Casimir inequalities for a spin-½ Heisenberg strip with two sites, one square and four pentagons per cell

Each cell n ∈ ℤ has spins aₙ and bₙ of length ½ (ħ = 1), and

H = Σₙ [aₙ·aₙ₊₁ + aₙ·bₙ₊₁ + bₙ·aₙ₊₂ + bₙ·bₙ₊₂].

Bound the ground-state energy per cell, e, in exact rationals by adding angular momenta.

Bounds and percentage ranges are rounded outwards (lower ends down, upper ends up), but a fraction's decimal after ≈ is rounded to the nearest. The gap and percentages come from the printed bounds.

Averaged over n, let x = ⟨aₙ·aₙ₊₁⟩, y = ⟨aₙ·bₙ₊₁ + bₙ·aₙ₊₂⟩/2 and z = ⟨bₙ·bₙ₊₂⟩, so that e = x + 2y + z. A block here is two groups of spins, with one coupling inside each and one between them. The pairs in a group of total length A add up to [A(A + 1) − Σs(s + 1)]/2, and groups of lengths A ≥ B have a scalar product in [−B(A + 1), AB]. A block's lowest level, averaged over its images under the lattice's symmetries, is a linear inequality on the means, and a linear program combines these.

Single bonds give x ≥ −3/4, y ≥ −3/4 and z ≥ −3/4, so e ≥ −3/4 − 3/2 − 3/4 = −3.

Blocks of three spins:
- a₂·(a₁ + a₃) ≥ −½×(1 + 1), so x ≥ −1/2 (the last optimum had −3/4).
- b₂·(a₁ + a₄) ≥ −½×(1 + 1), so y ≥ −1/2 (was −3/4).
- b₃·(b₁ + b₅) ≥ −½×(1 + 1), so z ≥ −1/2 (was −3/4).
Then e = x + 2y + z ≥ −1/2 − 1 − 1/2 = −2. An optimal point is x = −1/2, y = −1/2, z = −1/2.

Blocks of four spins:
- a₂·(a₁ + a₃ + b₃) ≥ −½×(3/2 + 1), so 2x + y ≥ −5/4 (was −3/2).
- a₃·(b₁ + a₂ + b₄) ≥ −½×(3/2 + 1), so x + 2y ≥ −5/4 (was −3/2).
- b₃·(b₁ + a₂ + b₅) ≥ −½×(3/2 + 1), so y + 2z ≥ −5/4 (was −3/2).
Then e = (1/6)(2x + y) + (2/3)(x + 2y) + (1/2)(y + 2z) ≥ −5/24 − 5/6 − 5/8 = −5/3 ≈ −1.6667. An optimal point is x = −5/12, y = −5/12, z = −5/12.

Blocks of five spins:
- a₃·(b₁ + a₂ + a₄ + b₄) ≥ −½×(2 + 1), so x + y ≥ −3/4 (was −5/6).
- b₃·(b₁ + a₂ + a₅ + b₅) ≥ −½×(2 + 1), so y + z ≥ −3/4 (was −5/6).
Then e = (x + y) + (y + z) ≥ −3/4 − 3/4 = −3/2 = −1.5. An optimal point is x = −1/4, y = −1/2, z = −1/4. Such blocks of six gain nothing in x, y and z alone.

Bring in the uncoupled p = ⟨aₙ·bₙ + bₙ·aₙ₊₁⟩/2, q = ⟨aₙ·aₙ₊₂⟩, r = ⟨aₙ·bₙ₊₂ + bₙ·aₙ₊₃⟩/2 and t = ⟨bₙ·bₙ₊₃⟩, which must cancel in the end:
- With b₁ + a₂ + a₄ + b₄ of length 0, 1 or 2, 4 a₃·(b₁ + a₂ + a₄ + b₄) + b₁·a₂ + b₁·a₄ + b₁·b₄ + a₂·a₄ + a₂·b₄ + a₄·b₄ is at least 0 − 3/2 = −3/2, −4 − 1/2 = −9/2 or −6 + 3/2 = −9/2, so 8x + 8y + 2p + q + 2r + t ≥ −9/2.
- With b₁ + a₃ + b₃ of length ½ or 3/2, −3 a₁·(b₁ + a₃ + b₃) + b₁·a₃ + b₁·b₃ + a₃·b₃ is at least −3/4 − 3/4 = −3/2 or −9/4 + 3/4 = −3/2, so y + z − 2p − 3q − 3r ≥ −3/2.
- With b₁ + a₃ of length 0 or 1, −2 a₁·(b₁ + a₃) + b₁·a₃ is at least 0 − 3/4 = −3/4 or −1 + 1/4 = −3/4, so y − 2p − 2q ≥ −3/4.
- With b₁ + b₃ of length 0 or 1, −2 a₁·(b₁ + b₃) + b₁·b₃ is at least 0 − 3/4 = −3/4 or −1 + 1/4 = −3/4, so z − 2p − 2r ≥ −3/4.
- b₁·b₄ ≤ ½×½, so t ≤ 1/4.
Then e = (1/8)(8x + 8y + 2p + q + 2r + t) + (1/16)y + (57/64)(y + z) + (1/32)(y + z − 2p − 3q − 3r) + (1/64)(y − 2p − 2q) + (5/64)(z − 2p − 2r) − (1/8)t ≥ −9/16 − 1/32 − 171/256 − 3/64 − 3/256 − 15/256 − 1/32 = −361/256 ≈ −1.4102. An optimal point is x = −41/256, y = −1/2, z = −1/4, p = 3/32, q = 1/32, r = 5/32, t = 1/4.

All two-group blocks of up to six among nine consecutive spins (ordered a₁, b₁, a₂, …), with 12 unknowns, give e ≥ −1.3182 from 12 inequalities, a separate certificate that is not printed. The uncoupled p, q, r and t were picked with hindsight, by trying subsets of the means in this program's certificate.

From above, take products of blocks in which two groups at full length are coupled to their least total spin. The projection theorem gives the moments, and a bond between blocks has their product. Periods of 1, 2, 3 and 4 cells were searched.
- Single spins, repeated every three cells: point a₁, a₃, b₃ up and b₁, a₂, b₂ down. Then x = (−2×1/4 + 1/4)/3 = −1/12, y = −1/4 and z = (−2×1/4 + 1/4)/3 = −1/12, so e ≤ −2/3 ≈ −0.6667.
- Pairs, repeated every cell: couple a₁ with b₂ to a singlet, so that ⟨a₁·b₂⟩ = −3/4. Then x = 0, y = (−3/4 + 0)/2 = −3/8 and z = 0, so e ≤ −3/4 = −0.75.
- Up to four spins, repeated every three cells: couple a₁ with b₂ to a singlet, so that ⟨a₁·b₂⟩ = −3/4; couple b₁ + a₂ (spin 1) with a₃ + b₃ (spin 1) to a singlet, so that, for example, ⟨b₁·a₃⟩ = −1/2. Then x = (2×0 − 1/2)/3 = −1/6, y = (−3/4 − 2×1/2 + 3×0)/6 = −7/24 and z = (−1/2 + 2×0)/3 = −1/6, so e ≤ −11/12 ≈ −0.9167.

Numerically, locally translation-invariant density matrices on 10 spins certify e ≥ −1.233 (0.6 s for the best cluster tried), and a matrix-product state of bond dimension 32 certifies e ≤ −1.133 (2 s). The gap between the rational bounds −1.3182 (from all two-group blocks) and −11/12 is 0.402, about 35% of |e| ≈ 1.133. By the numerical bounds, the rational lower bound's own error is 21 to 47% of that gap.

The matrix-product state has x = −0.185, y = −0.371, z = −0.207, p = 0.114, q = −0.084, r = 0.070 and t = 0.166 (uncertified). Its excess over −361/256, which includes its own error, is the sum of each inequality's slack times its multiplier:

inequality | slack | multiplier | product
8x + 8y + 2p + q + 2r + t ≥ −9/2 | 0.502 | 1/8 | 0.063
y ≥ −1/2 | 0.129 | 1/16 | 0.008
y + z ≥ −3/4 | 0.172 | 57/64 | 0.153
y + z − 2p − 3q − 3r ≥ −3/2 | 0.736 | 1/32 | 0.023
y − 2p − 2q ≥ −3/4 | 0.319 | 1/64 | 0.005
z − 2p − 2r ≥ −3/4 | 0.175 | 5/64 | 0.014
t ≤ 1/4 | 0.084 | 1/8 | 0.011

These products, from the rounded means, add up to 0.277.

With coupling J on the z bonds, e = x + 2y + Jz. Leaving out the uncoupled pairs, the inequalities above give:

J | optimal x, y, z | e ≥
0 to 1 | −1/4, −1/2, −1/4 | −5/4 − (1/4)J
1 to 4 | −1/2, −1/4, −1/2 | −1 − (1/2)J